An electron in a plane on a dipole of charges ±1 at a separation of 0.8: finding a lower bound with a short, complete proof

An electron moves in the xz plane around two fixed point charges on the z axis: A, of charge 1, at z = −0.4, and B, of charge −1, at z = 0.4. Its distances are a from A and b from B. E is the ground-state energy. In atomic units, without the constant Coulomb energy between A and B,
  H = −∇²/2 + V, with V = 1/b − 1/a.
A large variational calculation gives E ≈ −0.77812 (computed), and the continuum starts at 0. The task is to prove a lower bound without a basis set.

Use the elliptic coordinates λ = 5(a + b)/4 and μ = 5(a − b)/4, and let p = λ² − μ², so that λ ≥ 1, −1 ≤ μ ≤ 1 and V = 5μ/p. The lowest state is unique and has no nodes, so it is a function of λ and μ. With Δ = ∇²,
  |∇λ|² = 25(λ² − 1)/(4p), |∇μ|² = 25(1 − μ²)/(4p), ∇λ·∇μ = 0, Δλ = 25λ/(4p), Δμ = −25μ/(4p).

The local energy of φ = exp(−S) is
  W = Hφ/φ = V + ΔS/2 − |∇S|²/2.
For any state ψ of this form, integration by parts gives ⟨ψ|H − W|ψ⟩ = ∫|∇ψ − ψ∇φ/φ|²/2 ≥ 0, so E ≥ inf W (Barta's inequality). Here S must be finite inside the region. It may have cusps, but no kink across a line, which would add a delta function to W. To be checked by hand, the proof must be short, so allow at most 15 terms in the numerator of W minus a constant, as one fraction in λ and μ. Limits are for ε → 0⁺. Proved bounds are rounded outwards.

A beam search adds simple terms to S one at a time, within that limit, with constants sized from the variational calculation. At each step it keeps up to three forms of S, judged by their gap to the computed E and the length of the numerator, and in all it tries about 70. The steps below retrace the winning form, and show in hindsight that all but the last fall short of the final bound. Each new term is compared with others that are picked afterwards, from those that do clearly worse, or from the best few of those that are too long for the search.

Start with S = αλ + βμ, for which
  W = −25α²(λ² − 1)/(8p) − 25β²(1 − μ²)/(8p) + 25αλ/(8p) + 5(8 − 5β)μ/(8p).
A search over simple configurations finds a few that bound inf W from above.
  At λ = 1 + ε, μ = −1 (at A), εW tends to C₁ = 25α/16 + 25β/16 − 5/2, which must not be negative.
  At λ = 1/ε + 1, μ = 0 (far away, in the midplane), W tends to W₁ = −25α²/8.
  At λ = 1, μ = −0.5 (between A and B, 0.20 from A), W is W₂ = −25β²/8 + 25α/6 + 25β/12 − 10/3.
So inf W ≤ 2W₁/3 + W₂/3 + 3C₁/4 = −25α²/12 − 25β²/24 + 1475α/576 + 1075β/576 − 215/72, which is concave. Whatever the coefficients, that is at most −1.36.

Some candidates for a term γf, with all the coefficients optimized (computed):
  f | terms in the numerator | best γ | inf W
  ln(λ) | 7 | 0.18 | −1.05
  μ/(2 + λ) | 17 | 1.6 | −1.12
  ln(λ² + μ²) | 19 | 0.12 | −1.04
  ln(1 + μ²) | 13 | 0.18 | −1.38
  ln(2 − μ) | 11 | −1.2 | −1.28
Another candidate within the limit, ln(2 + λ), does better at this step. But the winning form has f = ln(λ), for which Δf = 25/(4λ²p), so that S = αλ + βμ + γ ln(λ) and
  W = −25γ(λ² − 1)/(8λ²p) + 25γ/(8p) − 25β²(1 − μ²)/(8p) + 25αλ/(8p) + 5(8 − 5β)μ/(8p) − 25(γ/λ + α)²(λ² − 1)/(8p).
A search over simple configurations finds a few that bound inf W from above.
  At λ = 1/ε + 1, μ = 0 (far away, in the midplane), W tends to W₁ = −25α²/8.
  At λ = 1.5, μ = −0.75 (0.30 from A), W is W₂ = −125α²/54 − 250αγ/81 − 175β²/216 − 250γ²/243 + 25α/9 + 25β/18 + 200γ/243 − 20/9.
  At λ = 1, μ = −0.75 (between A and B, 0.10 from A), W is W₃ = −25β²/8 + 50α/7 + 75β/14 + 50γ/7 − 60/7.
So inf W ≤ W₁/5 + 7W₂/10 + W₃/10 = −485α²/216 − 175αγ/81 − 95β²/108 − 175γ²/243 + 335α/126 + 95β/63 + 2195γ/1701 − 152/63, which is concave. Whatever the coefficients, that is at most −0.97.

Some candidates for a term δf, with all the coefficients optimized (computed):
  f | terms in the numerator | best δ | inf W
  λμ | 11 | no gain (meaning under about 1% of what is left to gain)
  μ² | 9 | 0.073 | −0.928
  ln(2 − μ) | 17 | −1.3 | −0.888
  μ⁶ | 13 | 0.0052 | −1.011
  1/(3 − μ) | 27 | 4.6 | −0.884
The winning form has f = μ², for which Δf = 25(1 − 2μ²)/(2p), so that S = αλ + βμ + γ ln(λ) + δμ² and
  W = −25γ(λ² − 1)/(8λ²p) + 25δ(1 − μ²)/(4p) + 25γ/(8p) + 25αλ/(8p) + 5(8 − 5β)μ/(8p) − 25δμ²/(4p) − 25(γ/λ + α)²(λ² − 1)/(8p) − 25(1 − μ²)(β + 2δμ)²/(8p).
A search over simple configurations finds a few that bound inf W from above.
  At λ = 1.2, μ = −1 (on the axis, 0.080 from A), W is W₁ = −25α²/8 − 125αγ/24 − 625γ²/288 + 375α/44 + 625β/88 + 15625γ/3168 − 625δ/44 − 125/11.
  At λ = 1/ε + 1, μ = 0 (far away, in the midplane), W tends to W₂ = −25α²/8.
  At λ = 1.5, μ = −0.5 (0.40 from A), W is W₃ = −125α²/64 − 125αγ/48 − 75β²/64 + 75βδ/32 − 125γ²/144 − 75δ²/64 + 75α/32 + 25β/32 + 25γ/36 + 25δ/16 − 5/4.
  At λ = 1, μ = 0 (between A and B, in the midplane), W is W₄ = −25β²/8 + 25α/8 + 25γ/8 + 25δ/4.
So inf W ≤ W₁/6 + W₂/4 + W₃/2 + W₄/12 = −875α²/384 − 625αγ/288 − 325β²/384 + 75βδ/64 − 1375γ²/1728 − 75δ²/128 + 6025α/2112 + 3325β/2112 + 27175γ/19008 − 375δ/352 − 665/264, which is concave. Whatever the coefficients, that is at most −0.88.

Some candidates for a term ηf, with all the coefficients optimized (computed):
  f | terms in the numerator | best η | inf W
  ln(2 + λ) | 19 | 0.55 | −0.832
  λ² | 11 | no gain
  ln(5 + λ² − μ²) | 34 | 0.12 | −0.848
  ln(1 + λ) | 14 | 0.47 | −0.836
  μ/λ | 15 | −0.038 | −0.918
  λμ | 14 | no gain
  μ⁶ | 15 | −0.0026 | −0.916
The winning form has f = ln(1 + λ), for which Δf = (25λ/(1 + λ) − 25(λ² − 1)/(1 + λ)²)/(4p), so that S = αλ + βμ + γ ln(λ) + δμ² + η ln(1 + λ).
The optimum has α ≈ 0.517, β ≈ 1.04, γ ≈ −0.0447, δ ≈ 0.0762 and η ≈ 0.470. To leave room to round the coefficients, aim for E ≥ −0.84.

Round the coefficients to fractions one at a time, optimizing the rest again. Repeat with larger denominators, and keep the shortest proof found. With S = 0.518λ + 1.044μ − 0.044 ln(λ) + 0.076μ² + 0.47 ln(1 + λ),
  p(V + 0.84) = 0.84λ² + 5μ − 0.84μ²
  pΔS/2 = −0.1375/λ² + 1.61875λ + 1.46875λ/(1 + λ) + 1.46875/(1 + λ)² − 1.46875λ²/(1 + λ)² + 0.475 − 3.2625μ − 0.95μ²
  p|∇S|²/2 = 3.125(λ² − 1)(−0.044/λ + 0.518 + 0.47/(1 + λ))² + 3.125(1 − μ²)(1.044 + 0.152μ)²
The variables separate, as p(W + 0.84) = F + G with
  F = −0.1375/λ² + 1.61875λ + 0.84λ² + 1.46875λ/(1 + λ) + 1.46875/(1 + λ)² − 1.46875λ²/(1 + λ)² − 3.125(λ² − 1)(−0.044/λ + 0.518 + 0.47/(1 + λ))²
  G = −2.93105 + 0.7457μ + 1.54385μ² + 0.9918μ³ + 0.0722μ⁴
Numerically, F is lowest near λ = 1.68, at 3.0546, and G near μ = −1.00, at −3.0525. As p > 0, it is enough to prove F ≥ 3.054 and G ≥ −3.054.
Clearing the denominators of F,
  N = 80000λ²(1 + λ)(F − 3.054) = −10516 − 32252λ + 105336λ² − 81712λ³ + 19285λ⁴ + 119λ⁵
Put λ = 1 + w, with w ≥ 0. Then
  N = 260 + 11019w − 22900w² − 3382w³ + 19880w⁴ + 119w⁵
Rounding each coefficient down gives N ≥ Q, where
  Q = 260 + 11000w − 22900w² − 3390w³ + 19800w⁴ + 119w⁵
    Its terms come closest to cancelling near w = 0.7, so try simple squares, including some that are small there, and choose among them by linear programming:
    = (3 + 230w)(7 − 10w)² + 2200w²(2 − 3w)² + 113 + 150w + 200w² + 10w³ + 119w⁵
Clearing the denominators of G,
  M = 20000(3.054 + G) = 2459 + 14914μ + 30877μ² + 19836μ³ + 1444μ⁴
Put μ = 1 − 2v, with 0 ≤ v ≤ 1. Then
  M = 69530 − 283904v + 396196v² − 204896v³ + 23104v⁴ = 13784(1 − v)(2 − 3v)² + 1500(1 − v)²(2 − 3v)² + 8v(1 − v)²(12 + 155v) + 8364(1 − v)⁴ + 30
In the final forms, every term is a product of squares and of factors that are nonnegative in the allowed ranges, so W ≥ −0.84 everywhere, and E ≥ −0.84.